Replacing an exponential by a rational function for an exponential well in three dimensions

(a) A particle in three dimensions has H = −∇² + V with V = −40e^(−r) (ħ²/2m = 1). E₀ is its lowest energy. Enclose E₀ using only rational arithmetic for the lower bound.
(b) E₀ is its lowest energy with angular momentum ℓ = 2. The rest is as in (a).
(c) E₀ is its lowest energy with angular momentum ℓ = 3. The rest is as in (a).

Bounds are rounded outwards (lower ones down, upper ones up). Gaps and percentages come from the rounded numbers as printed.

(a) The ground state has no node, so work among radial states. Here ∇²ψ = ψ″ + 2ψ′/r, with weight r².

For real W(r), integrating ‖ψ′ + Wψ‖² by parts gives H = A†A + U, with A = d/dr + W and U = V + div W − W², where div W = W′ + 2W/r (it is enough to treat ψ that vanish near r = 0). As A†A ≥ 0, E₀ ≥ inf U, and a number lies under U if the difference can be written with no negative term. Cutting the series of e^r makes the well deeper, so V may be replaced by a rational function under it.

With V ≥ −40/(1 + r) and W = (9r + 1)/(2(r + 1)),
  div W − W² = −(81r³ − 18r² − 55r − 4)/(4r(r + 1)²)
  r(r + 1)²(U + 85/4) = r³ + 7r² − 5r + 1 = (r − 1/3)²(r + 23/3) + 4/27 ≥ 0
so E₀ ≥ −85/4 = −21.25.

With V ≥ −40/(1 + r + r²/2) and W = 2(175r + 1)/(25(r² + 2r + 2)),
  div W − W² = −2(56875r³ − 16800r² − 26298r − 100)/(625r(r² + 2r + 2)²)
  r(r² + 2r + 2)²(U + 37/2) = 37r⁵/2 + 74r⁴ − 114r³ + 1044r²/25 − 1154r/625 + 8/25 = (r − 3/5)²[(2523/320)(r − 48/145)² + 37r³/2 + 28261r²/320] + 1337r/1250 + 28/3125 ≥ 0
so E₀ ≥ −37/2 = −18.5.

Upper bound. With the true V, ψ = e^(−ar) has ⟨H⟩ = a² − 40(2a/(2a + 1))³, least near a = 2.42. For a = 5/2, E₀ ≤ 25/4 − 40(5/6)³ = −1825/108 < −16.89.

So −18.50 ≤ E₀ ≤ −16.89, a gap of 27% of the kinetic energy (5.90). Numerically (uncertified) E₀ ≈ −17.533. On the same scale the lower bounds −21.25 and −18.50 miss it by 63% and 16%, and the upper by 11%.

(b) Writing ψ = r²Yf(r), with Y a spherical harmonic, makes f a radial function in 7 dimensions, with ∇²f = f″ + 6f′/r and weight r⁶.

For real W(r), integrating ‖f′ + Wf‖² by parts gives H = A†A + U, with A = d/dr + W and U = V + div W − W², where div W = W′ + 6W/r (it is enough to treat f that vanish near r = 0).

With V ≥ −40/(1 + r) and W = 2,
  div W − W² = −4(r − 3)/r
  r(r + 1)(U + 37/3) = 25r²/3 − 59r/3 + 12 = (25/3)(r − 6/5)² + r/3 ≥ 0
so E₀ ≥ −37/3 > −12.34.

With V ≥ −40/(1 + r + r²/2) and W = 5/2,
  div W − W² = −5(5r − 12)/(4r)
  r(r² + 2r + 2)(U + 15/2) = 5r³/4 + 35r²/2 − 95r/2 + 30 = (5/4)r(r − 1)² + 20(r − 39/32)² + 75/256 ≥ 0
so E₀ ≥ −15/2 = −7.5.

With V ≥ −40/(1 + r + r²/2 + r³/6) and W = 5/2,
  div W − W² = −5(5r − 12)/(4r)
  r(r³ + 3r² + 6r + 6)(U + 51/8) = r⁴/8 + 123r³/8 + 183r²/4 − 597r/4 + 90 = (r − 1)²(r²/8 + 125r/8 + 487/8) + 16(r − 345/256)² + 271/4096 ≥ 0
so E₀ ≥ −51/8 > −6.38.

Upper bound. With the true V, f = e^(−ar) has ⟨H⟩ = a² − 40(2a/(2a + 1))⁷, least near a = 2.56. For a = 5/2, E₀ ≤ 25/4 − 40(5/6)⁷ < −4.91.

So −6.38 ≤ E₀ ≤ −4.91, a gap of 22% of the kinetic energy (6.73). Numerically (uncertified) E₀ ≈ −5.034. On the same scale the lower bounds −12.34, −7.50 and −6.38 miss it by 109%, 37% and 20%, and the upper by 1.8%.

(c) Writing ψ = r³Yf(r), with Y a spherical harmonic, makes f a radial function in 9 dimensions, with ∇²f = f″ + 8f′/r and weight r⁸.

For real W(r), integrating ‖f′ + Wf‖² by parts gives H = A†A + U, with A = d/dr + W and U = V + div W − W², where div W = W′ + 8W/r (it is enough to treat f that vanish near r = 0).

With V ≥ −40/(1 + r) and W = 2,
  div W − W² = −4(r − 4)/r
  r(r + 1)(U + 19/2) = 11r²/2 − 37r/2 + 16 = (11/2)(r − 37/22)² + 39/88 ≥ 0
so E₀ ≥ −19/2 = −9.5.

With V ≥ −40/(1 + r + r²/2) and W = 2,
  div W − W² = −4(r − 4)/r
  r(r² + 2r + 2)(U + 31/7) = 3r³/7 + 118r²/7 − 330r/7 + 32 = (r − 4/3)²(3r/7 + 18) + 2r/21 ≥ 0
so E₀ ≥ −31/7 > −4.43.

With V ≥ −40/(1 + r + r²/2 + r³/6) and W = 11/6,
  div W − W² = −11(11r − 48)/(36r)
  r(r³ + 3r² + 6r + 6)(U + 15/4) = 7r⁴/18 + 95r³/6 + 139r²/3 − 449r/3 + 88 = (r − 1)²(7r²/18 + 299r/18 + 283/6) + 32(r − 9/8)² + r/18 + 1/3 ≥ 0
so E₀ ≥ −15/4 = −3.75.

Upper bound. With the true V, f = e^(−ar) has ⟨H⟩ = a² − 40(2a/(2a + 1))⁹, least near a = 2.36. For a = 5/2, E₀ ≤ 25/4 − 40(5/6)⁹ < −1.50.

So −3.75 ≤ E₀ ≤ −1.50, a gap of 40% of the kinetic energy (5.68). Numerically (uncertified) E₀ ≈ −1.547. On the same scale the lower bounds −9.50, −4.43 and −3.75 miss it by 140%, 51% and 39%, and the upper by 0.83%.